Casimir bounds for Mn₈ as a singly bridged double cubane

Sites 1, 2, 3, 6, 7, 8 are Mn²⁺ (s = 5/2); sites 4, 5 are Mn³⁺ (s = 2). H = Σ J Sᵢ·Sⱼ over 13 bonds (model values, cm⁻¹):
J = 20 on 4–5
J = 4 on 1–2, 1–3, 2–3, 6–7, 6–8, 7–8
J = −4 on 1–4, 2–4, 3–4, 5–6, 5–7, 5–8
Bound E₀, the lowest of its 1,166,400 energies, by splitting H into solvable pieces.

Bounds are rounded outwards (lower ones down, upper ones up). Gaps, the slack and its shares come from the printed numbers.

If H is a sum of pieces, E₀ is at least the sum of their lowest eigenvalues. S(A) sums the spins on the sites A, so S(A)² = Σ s(s+1) + 2Σ Sᵢ·Sⱼ. Two such spins of sizes a and b, coupled to c (written a ⊗ b → c), have S(A)·S(B) = [c(c+1) − a(a+1) − b(b+1)]/2. Images are under the 72 symmetries generated by (2 3), (7 8), (6 7), (1 2) and (1 6)(2 7)(3 8)(4 5).

Minimizing each bond, E₀ ≥ −6×4×(5/2)×(5/2 + 1) − 6×4×2×(5/2) − 20×2×(2 + 1) = −450. That would need S₁·S(2,3) = −2×8.75 = −17.5, below its minimum −15.

A star is a site with some of its neighbours. A linear program shares the couplings among stars:
  2 S₁·S(2,3) ≥ −2×(5/2)×(5 + 1) = −30; likewise S₂·S(1,3), S₃·S(1,2), S₆·S(7,8), S₇·S(6,8) and S₈·S(6,7)
  −4 S₁·S₄ ≥ −4×(5/2)×2 = −20; likewise S₂·S₄, S₃·S₄, S₅·S₆, S₅·S₇ and S₅·S₈
  20 S₄·S₅ ≥ −20×2×(2 + 1) = −120
Pairs in several pieces get their full J: 2×2 = 4 on 1–2 (and pairs equivalent by symmetry). So E₀ ≥ −6×30 − 6×20 − 120 = −420. No weights do better: ⟨Sᵢ·Sⱼ⟩ = −7.5 on 1–2, 1–3, 2–3, 6–7, 6–8, 7–8; 5 on 1–4, 2–4, 3–4, 5–6, 5–7, 5–8; −6 on 4–5 obeys all such inequalities at this energy. But it makes S(1,2,3)² = 26.25 + 2×(−3×7.5) = −18.75, below its minimum 0.75.

Adding triangles and tetrahedra:
  2 S(1,2,3)² ≥ 2×(1/2)×(3/2) = 1.5; likewise S(6,7,8)²
  −4 S₁·S₄ ≥ −4×(5/2)×2 = −20; likewise S₂·S₄, S₃·S₄, S₅·S₆, S₅·S₇ and S₅·S₈
  20 S₄·S₅ ≥ −20×2×(2 + 1) = −120
Subtract the squares' s(s+1) terms, 12×8.75 = 105. So E₀ ≥ 2×1.5 − 6×20 − 120 − 105 = −342. Bicliques such as S(1,2)·S(3,4) gain nothing.

S(A)², S(B)² and S(A)·S(B) commute, so mixed pieces are solvable too, bonded or not:
  −4 S₄·S(1,2,3) + 2 S(1,2,3)² is least at 2 ⊗ 3/2 → 7/2: −4×3 + 2×3.75 = −4.5 [2 images]
  20 S₄·S₅ ≥ −20×2×(2 + 1) = −120
Subtract the squares' s(s+1) terms, 12×8.75 = 105. So E₀ ≥ −2×4.5 − 120 − 105 = −234.

Any state's mean energy bounds E₀ from above. A collinear state with 2, 3, 4, 6 down frustrates 1–4, 2–3, 5–6, 7–8 and gives −80 − 4×25 − 4×20 + 2×20 + 2×25 = −170. In a coupled state Sᵢ acts as gᵢS(A) (projection theorem), with g = 1 at first. Joining A to B adds the energy K times the product S(A)·S(B), where K = Σ J gᵢgⱼ over the bonds between them:
  S₄ with S₅, 2 ⊗ 2 → 0: product (0 − 6 − 6)/2 = −6, K = 20, energy −120.
  S₁ with S₂, 5/2 ⊗ 5/2 → 2: product (6 − 8.75 − 8.75)/2 = −5.75, K = 4, energy −23; g scales by 1/2 and 1/2.
  S(1,2) with S₃, 2 ⊗ 5/2 → 1/2: product (0.75 − 6 − 8.75)/2 = −7, K = 2×4×(1/2) = 4, energy −28; g scales by (6 − 7)/0.75 = −4/3 and 7/3.
  S₆ with S₇, 5/2 ⊗ 5/2 → 2: product (6 − 8.75 − 8.75)/2 = −5.75, K = 4, energy −23; g scales by 1/2 and 1/2.
  S(1,2,3) with S₈, 1/2 ⊗ 5/2 → 2: product (6 − 0.75 − 8.75)/2 = −1.75, K = 0, energy 0; g scales by (0.75 − 1.75)/6 = −1/6 and 7/6.
  S(1,2,3,8) with S(6,7), 2 ⊗ 2 → 0: product (0 − 6 − 6)/2 = −6, K = 2×4×(1/2)×(7/6) = 14/3, energy −28.
So E₀ ≤ −120 − 2×23 − 2×28 = −222, with S = 0.

method | certified E₀ | relative gap to −225.49
13 bonds | ≥ −450.00 | 99.6%
+ 46 stars | ≥ −420.00 | 86%
+ 10 triangles and tetrahedra | ≥ −342.00 | 52%
+ 6 bicliques | ≥ −342.00 | 52%
3 pieces as above | ≥ −234.00 | 3.8%
SDP, ⟨O†O⟩ ≥ 0 for O linear in the spins (5 moments, <0.1 s) | ≥ −249.01 | 10%
SDP, O quadratic (37 moments, <0.1 s) | ≥ −226.01 | 0.23%
collinear | ≤ −170.00 | 25%
coupled | ≤ −222.00 | 1.5%
matrix-product state (4 multiplets kept, S = 0, 1 s) | ≤ −225.49 | 0

Uncertified ⟨Sᵢ·Sⱼ⟩, averaged over images, in the matrix-product state (coupled state in brackets): −4.25 (−4.25) on 1–2, 0.24 (0.00) on 1–4, −5.89 (−6.00) on 4–5. The last split's slack, −225.49 + 234 = 8.51, divides among its pieces by how far their means in that state (from unrounded correlations) exceed their minima:
piece | mean | minimum | share with images
−4 S₄·S(1,2,3) + 2 S(1,2,3)² | −1.37 | −4.5 | 74%
20 S₄·S₅ | −117.75 | −120 | 26%